The order of the low levels of two electrons on six charges 3/4 (centred pentagon, R = 2.5 bohr)

Two electrons move in the continuum around fixed point charges: X(2), X(3), X(4), X(5) and X(6) go round a regular pentagon, at a distance R from X(1) at its centre, where R = 2.5. In atomic units Ĥ = h₁ + h₂ + 1/r₁₂, with h = −∇²/2 − (3/4)/r_X(1) − (3/4)/r_X(2) − (3/4)/r_X(3) − (3/4)/r_X(4) − (3/4)/r_X(5) − (3/4)/r_X(6). Energies omit the Coulomb energy among the centres, 5·(9/16)/2.5 + 5·(9/16)/2.939 + 5·(9/16)/4.755 ≈ 2.673. The point group is D5h, with X(1) at (0, 0, 0) and X(2) at (2.50, 0, 0) and the others placed by symmetry. Levels are numbered 1¹A₁′, 2¹A₁′, … in each sector. How much of their order can be proved?

Bounds are rounded outwards (lower ones down, upper ones up). Gaps come from the printed numbers.

The states of h below −0.54 are counted by the eigenvalues above 1 of its Birman–Schwinger kernel. Expanding that in 1224 Sturmians, with a bound on the rest, shows that eigenvalue number 24 is at most 0.958, so there are only 23: 4×a₁′ + 3×e₁′ + 3×a₂″ + 3×e₂′ + e₁″ + e₂″. Gaussian orbitals |i⟩ approximate those, and e₁″ + a₁′ + e₁′ + e₂′ more allow for correlation. Bounds on their residuals prove h ≥ Σ eᵢ|i⟩⟨i| − 0.54(1 − P), where P projects on all 30. These are the main ones used below, with their radius about the centre of charge, their mean inverse distance from each kind of centre (which shows where they sit) and their e:

orbital | √⟨r²⟩ | ⟨1/r_X(1)⟩ | ⟨1/r_X(2)⟩ | e
1a₁′ | 1.84 | 0.84 | 0.41 | −1.7694
1e₁′ | 2.62 | 0.45 | 0.43 | −1.4043
2a₁′ | 2.98 | 0.65 | 0.38 | −1.1232
1a₂″ | 2.75 | 0.45 | 0.32 | −1.0996
1e₂′ | 3.1 | 0.37 | 0.42 | −1.0990
1e₁″ | 3.6 | 0.32 | 0.29 | −0.8273

Without repulsion a configuration has its bare energy, the sum of its e. A state with an electron outside P is only known to lie above −1.7694 − 0.54 = −2.3094, a ceiling on every bound from these orbitals. Bazley's projection restores part of the repulsion: by Cauchy–Schwarz, 1/r₁₂ is at least the operator that is (Q r₁₂ Q)⁻¹ on a set Q of configurations and 0 elsewhere, so that replacement lowers every level. Here Q holds all 900 products, and the true Ĥ in the same space gives upper bounds (37 s). Each gap is relative to the level's distance below the one-electron ion at −1.769.

level | leading configuration (uncertified) | its bare energy | lower | upper | gap
1¹A₁′ | (1a₁′)² 90% | −1.7694 − 1.7694 = −3.5388 | −3.083 | −3.067 | 1.2%
1³E₁′ | 1a₁′ 1e₁′ 97% | −1.7694 − 1.4043 = −3.1737 | −2.862 | −2.856 | 0.55%
1¹E₁′ | 1a₁′ 1e₁′ 92% | −1.7694 − 1.4043 = −3.1737 | −2.750 | −2.732 | 1.9%
1¹E₂′ | 1a₁′ 1e₂′ 61% | −1.7694 − 1.0990 = −2.8684 | −2.593 | −2.587 | 0.73%
1³A₁′ | 1a₁′ 2a₁′ 96% | −1.7694 − 1.1232 = −2.8926 | −2.578 | −2.564 | 1.8%
1³E₂′ | 1a₁′ 1e₂′ 96% | −1.7694 − 1.0990 = −2.8684 | −2.560 | −2.549 | 1.4%
1³A₂″ | 1a₁′ 1a₂″ 95% | −1.7694 − 1.0996 = −2.8690 | −2.550 | −2.541 | 1.2%
2¹A₁′ | 1a₁′ 2a₁′ 48% | −1.7694 − 1.1232 = −2.8926 | −2.515 | −2.482 | 4.6%
1³A₂′ | (1e₁′)² 97% | −1.4043 − 1.4043 = −2.8086 | −2.508 | −2.503 | 0.68%
1¹A₂″ | 1a₁′ 1a₂″ 88% | −1.7694 − 1.0996 = −2.8690 | −2.499 | −2.481 | 2.5%
2¹E₂′ | (1e₁′)² 55% | −1.4043 − 1.4043 = −2.8086 | −2.422 | −2.397 | 4.0%
3¹A₁′ | (1e₁′)² 47% | −1.4043 − 1.4043 = −2.8086 | −2.410 | −2.388 | 3.6%
1¹E₁″ | 1a₁′ 1e₁″ 83% | −1.7694 − 0.8273 = −2.5967 | −2.334 | −2.325 | 1.6%
1³E₁″ | 1a₁′ 1e₁″ 94% | −1.7694 − 0.8273 = −2.5967 | −2.328 | −2.316 | 2.2%

The same calculation puts every other level at −2.315 or above, so exactly 4·1 + 4·2 + 3·3 + 3·6 = 39 states lie lower, counting each level's spin and spatial degeneracy. The proved order is 1¹A₁′ < 1³E₁′ < 1¹E₁′ < 1¹E₂′ < 1³A₁′ < {1³E₂′, 1³A₂″} < {2¹A₁′, 1³A₂′, 1¹A₂″} < {2¹E₂′, 3¹A₁′} < {1¹E₁″, 1³E₁″}, with chains of overlapping enclosures in braces. Within braces, 1³A₂′ lies below 1¹A₂″. Repulsion puts 1³A₂′ below 1¹A₂″, although (1e₁′)² starts 0.0604 above 1a₁′ 1a₂″.

Separate Temple–Lehmann bounds with correlated Gaussians narrow 1¹A₁′ to [−3.0704446, −3.0703574], 1³E₁′ to [−2.8574532, −2.8574242], 1¹E₁′ to [−2.7372031, −2.7371163], 2¹A₁′ to [−2.4935, −2.4910] and 3¹A₁′ to [−2.3996, −2.3946]. That sharpens the order to 1¹A₁′ < 1³E₁′ < 1¹E₁′ < 1¹E₂′ < 1³A₁′ < {1³E₂′, 1³A₂″} < 1³A₂′ < {1¹A₂″, 2¹A₁′} < {2¹E₂′, 3¹A₁′} < {1¹E₁″, 1³E₁″}.

Where one configuration makes up at least half of both a triplet and a singlet of the same symmetry, the best of these enclosures test Hund's rule. The means are those of the pure configuration in each spin:

configuration | levels | ⟨r₁₂⟩ | ⟨1/r₁₂⟩ | singlet − triplet | lower level
1a₁′ 1e₁′ | 1³E₁′, 1¹E₁′ | 3.40, 2.54 | 0.335, 0.504 | [0.1202211, 0.1203369] | triplet
1a₁′ 1e₂′ | 1³E₂′, 1¹E₂′ | 3.39, 3.30 | 0.335, 0.392 | [−0.044, −0.027] | singlet
1a₁′ 1a₂″ | 1³A₂″, 1¹A₂″ | 3.31, 2.85 | 0.350, 0.449 | [0.042, 0.069] | triplet
1a₁′ 1e₁″ | 1³E₁″, 1¹E₁″ | 3.84, 3.80 | 0.300, 0.323 | [−0.018, 0.003] | undecided